Two spin-½ fermions in a row of four wells, in one dimension

Two spin-½ fermions (ħ = m = 1) move in the continuum on the whole line, in the potential v(x) = −4 exp(−(x + 3.75)²) − 4 exp(−(x + 1.25)²) − 5 exp(−(x − 1.75)²) − 5 exp(−(x − 3.75)²). They have the Gaussian repulsion w(r) = 4 exp(−r²). E is the lowest singlet, and E′ the lowest triplet.

Bounds, including those on v, orbital energies and Onsager's cost, are rounded outwards (lower ones down, upper ones up). Tabulated gaps come from the printed numbers.

Cutting the line at ±7 with Neumann conditions can only lower E, and v ≥ −0.001 outside. With one or two particles out there, their repulsion dropped and the rest bounded as below, the energy is at least −4.177 − 0.001 = −4.178 or −2 × 0.001 = −0.002. So a lower bound for |x| < 7 holds on the whole line, up to −4.178.

Inside the cuts, orbitals 1 to 6 have energies of at least −4.177, −3.604, −2.932, −2.739, −1.996, −1.211. Dropping w gives E ≥ −2 × 4.177 = −8.354.

Onsager: w is positive definite, so the two particles with countercharges 0.2, 0.3, 0.6 and 0.6 at −3.75, −1.25, 1.75 and 3.75 have energy ≥ 0, self-terms included. In place of their repulsion, v gains 0.2w(|x + 3.75|) + 0.3w(|x + 1.25|) + 0.6w(|x − 1.75|) + 0.6w(|x − 3.75|), at a cost of ½(2 + 0.2² + 0.3² + 0.6² + 0.6²)w(0) + 0.36w(2) + 0.06w(2.5) + 0.18w(3) + 0.18w(5) + 0.12w(5.5) + 0.12w(7.5) ≤ 5.727. The new levels inside the cuts give E ≥ −2 × 2.204 − 5.727 = −10.135, worse than dropping w.

A preliminary trial state gives E ≤ −7.44. Bazley's inequality w ≥ P[P(w + c)⁻¹P]⁻¹P − c holds for any projection P and shift c > 0. If P keeps the orbital products with energy under the cutoff −7.44 + c, all others stay at or above −7.44, and a finite matrix gives the bound. For the orbitals (1,1) alone, ⟨w⟩ ≈ 1.918 would become 1/0.7172 − 0.5 ≈ 0.894 at c = 0.5. The cutoff −6.94 keeps (1,1), (1,2), (1,3) and (2,2), where 1/(w + 0.5) ≈ [[0.717, 0.002, −0.018, −0.467], [0.002, 0.408, 0.031, −0.004], [−0.018, 0.031, 1.991, 0.009], [−0.467, −0.004, 0.009, 0.986]]. From unrounded entries and orbital energies, H becomes [[−6.838, −0.0002, 0.014, 0.954], [−0.0002, −5.827, −0.038, 0.011], [0.014, −0.038, −7.105, 0.002], [0.954, 0.011, 0.002, −6.241]], which gives −7.540. The best trial state's main configurations in the first eight orbitals have these uncertified weights.
orbitals | energy | in that matrix's lowest state | in the best trial state
(1,1) | −2 × 4.177 = −8.354 | 0.6493 | 0.6088
(2,2) | −2 × 3.604 = −7.208 | 0.3502 | 0.3195
(1,5) | −4.177 − 1.996 = −6.173 | left out | 0.0675
(1,3) | −4.177 − 2.932 = −7.109 | 0.0005 | 0.0016
(1,4) | −4.177 − 2.739 = −6.916 | left out | 0.0012
(5,5) | −2 × 1.996 = −3.992 | left out | 0.0006
(1,6) | −4.177 − 1.211 = −5.388 | left out | 0.0003
all others | – | under 0.0005 | 0.0005

Rayleigh–Ritz with walls at ±7 gives upper bounds, and gaps are relative to w's effect, 0.911.
c | cutoff | Neumann states | lower | upper | gap | time
0.5 | −6.94 | 4 | −7.54 | −7.19 | 38% | 50 ms
2 | −5.44 | 12 | −7.449 | −7.436 | 1.4% | 50 ms
5 | −2.44 | 42 | −7.4441 | −7.4417 | 0.26% | 60 ms
10 | 2.56 | 124 | −7.44325 | −7.44269 | 0.061% | 80 ms
30 | 22.56 | 451 | −7.4431347 | −7.4431270 | 0.00085% | 0.27 s
At the fixed cutoff 2.56, c = 0.5 gives −7.44737, c = 5 gives −7.44372, c = 10 gives −7.44325 and c = 11 gives only the omitted states' 2.56 − 11 = −8.44. Altogether −7.4431347 ≤ E ≤ −7.4431270. Even without w, the enclosures of the orbital energies would leave a gap of 2.5×10⁻⁶.

The same method encloses the other state.
state | bound without w (inside the cuts) | main orbitals and weight | lower | upper | minus E
lowest triplet | −7.781 | (1,2), 96% | −7.3940266 | −7.3940179 | [0.0491004, 0.0491168]

Other repulsions give:
w | E | E′ − E
0.4 exp(−r²) | [−8.17546, −8.17545] | [0.44639, 0.44642]
exp(−r²) | [−7.95948, −7.95947] | [0.30025, 0.30028]
2 exp(−r²) | [−7.71294, −7.71292] | [0.15565, 0.15568]
6 exp(−r²) | [−7.28665, −7.28663] | [0.01862, 0.01867]